⁷⁵Rb in the p3/2–f5/2–p1/2 shell model with a Gaussian force

⁷⁵Rb is modelled as nine protons and ten neutrons outside an inert ⁵⁶Ni core, in the finite basis of the orbits 1p3/2, 0f5/2 and 1p1/2 at ε = 0, 0.8 and 1.1 MeV. They interact only through the force v exp(−r₁₂²/(0.6 b)²), for oscillator orbitals of length b, with v = −72, −48, 24 and 120 MeV in triplet-even, singlet-even, triplet-odd and singlet-odd states. Bound the ground-state energy E, the lowest of 1,935 levels.

Bounds are rounded outwards (lower ones down, upper ones up). Gaps come from the printed numbers, and each set of other percentages is rounded to sum to 100%, counting any unlisted rest.

Diagonal elements of the interaction V, in MeV:
p3/2–p3/2, J = 0…3: −0.98, −0.49, −0.16, −1.24
p3/2–f5/2, J = 1…4: −1.51, −0.55, −0.32, −0.40 (T = 0) and 0.21, 0.02, 0.05, −0.29 (T = 1)
p3/2–p1/2, J = 1, 2: −1.43, −1.24 (T = 0) and 0.17, −0.49 (T = 1)
f5/2–f5/2, J = 0…5: −0.84, −0.20, −0.18, −0.39, −0.06, −1.14
f5/2–p1/2, J = 2, 3: −0.02, −0.90 (T = 0) and −0.26, 0.09 (T = 1)
p1/2–p1/2, J = 0, 1: −0.41, −0.82
Between J = 0 pairs in p3/2, f5/2, p1/2, V ≈ [−0.98, −0.47, −0.81; −0.47, −0.84, −0.29; −0.81, −0.29, −0.41].

Average over all determinants of protons (p3/2)⁴ (f5/2)⁵, neutrons (p3/2)⁴ (f5/2)⁶. Pair counts times means of the unrounded V, isospin 0 then 1, are 10·(−1.0146) + 18·(−0.3004) for p3/2–p3/2, 22·(−0.5463) + 66·(−0.0626) for p3/2–f5/2 and 17.5·(−0.7535) + 37.5·(−0.1525) for f5/2–f5/2. With Σε = 8.8, this centroid gives E ≤ −41.80.

H is the sum over 171 pairs of V + (ε₁ + ε₂)/18, whose lowest eigenvalues, with their (J, T), are at least −2.397 (1, 0), −1.879 (1, 0), −1.813 (0, 1), −1.347 (3, 0) and −1.286 (2, 0). So E ≥ 171·(−2.397) ≥ −409.89. By Sasaki's bound one pair state holds at most (19 − 1)/2 = 9 pairs, so filling the multiplets gives E ≥ 27·(−2.397) + 27·(−1.879) + 27·(−1.813) + 63·(−1.347) + 27·(−1.286) ≥ −283.99.

Minimizing ⟨H⟩ over two-body density matrices that obey necessary conditions gives a lower bound. Coupled to good angular momentum, the matrix has 63 entries, with ⟨T²⟩ ≥ 3/4. D, Q and G require ⟨O†O⟩ ≥ 0 for O = aa, a†a† and a†a, and T1 and T2 require ⟨O†O + OO†⟩ ≥ 0 for a†a†a† and a†a†a, in blocks labelled by the rank and isospin of O. Where a row's optimum clearly violates a block not yet imposed, one is named.
conditions | blocks, largest size | E ≥ | gap | violated eigenvalue | time
D | 10, 5 | −338.80 | 3394% | G(1, 0): −22 | 30 ms
DQ | 20, 5 | −57.41 | 84% | G(1, 0): −0.68 | 50 ms
DG | 22, 8 | −53.40 | 36% | Q(2, 0): −0.20 | 80 ms
DQG | 32, 8 | −51.86 | 18% | T2(5/2, 1/2): −0.064 | 0.1 s
+T1 | 45, 22 | −51.86 | 18% | T2(5/2, 1/2): −0.064 | 0.2 s
+T2 | 60, 66 | −51.12 | 9.6% | – | 1 s
From above, Hartree–Fock (0.3 s) gives −49.53 and diagonalization (1,935 states, 0.5 s) gives −50.30. So −51.12 ≤ E ≤ −50.30 MeV, with the lower bound from the +T2 row, whose own certificate isn't printed. Gaps to that upper bound are shares of 8.50 MeV, the trial state's gain below the centroid.

In the trial state, the DQG certificate's squares make up its gap of 1.56 MeV (G 73%, Q 27%). Of its 12 G blocks, these matter most. Listed, from unrounded values, are the lowest eigenvalue at the DQ optimum, the MeV lost if the block is dropped, its squares' value in the trial state, and the main transitions in its leading square.
block | eigenvalue | loss | value | transitions
(1, 0) | −0.68 | 0.71 | 0.17 | 76% p3/2→p3/2, 10% f5/2→p3/2, 7% f5/2→f5/2
(3, 0) | −0.63 | 0.35 | 0.22 | 72% f5/2→f5/2, 24% f5/2→p1/2, 4% p1/2→f5/2
(1, 1) | −0.25 | 0.30 | 0.38 | 43% f5/2→p3/2, 23% f5/2→f5/2, 21% p1/2→p1/2
(5, 0) | −0.35 | 0.073 | 0.20 | 100% f5/2→f5/2
(2, 0) | −0.52 | 0.072 | 0.10 | 42% f5/2→p1/2, 30% f5/2→p3/2, 13% p1/2→f5/2
(0, 1) | −0.05 | 0.056 | 0.05 | 80% p3/2→p3/2, 16% p1/2→p1/2, 4% f5/2→f5/2

The orbits' occupations (uncertified), and the number of pairs in the fullest J = 0 isotriplet, with I the total spin:
optimum | p3/2 | f5/2 | p1/2 | pairs | ⟨I²⟩
DQ | 6.76 | 8.98 | 3.26 | 7.64 | −86.9
DQG | 7.65 | 7.70 | 3.65 | 3.62 | 1.6
+T1 | 7.65 | 7.70 | 3.65 | 3.62 | 1.6
+T2 | 7.83 | 7.37 | 3.80 | 3.25 | 0.9
Hartree–Fock | 7.97 | 7.15 | 3.88 | 2.98 | 16.8
diagonalization | 7.91 | 7.20 | 3.89 | 3.02 | 8.8

With ⟨H⟩ ≤ −50.3 added, the last rung proves that the lowest state has, on average, 7.11 to 8.00 nucleons in p3/2, 7.00 to 8.54 in f5/2 and 2.93 to 4.00 in p1/2. So f5/2 holds at least 2.46 fewer than the 11 of simple filling.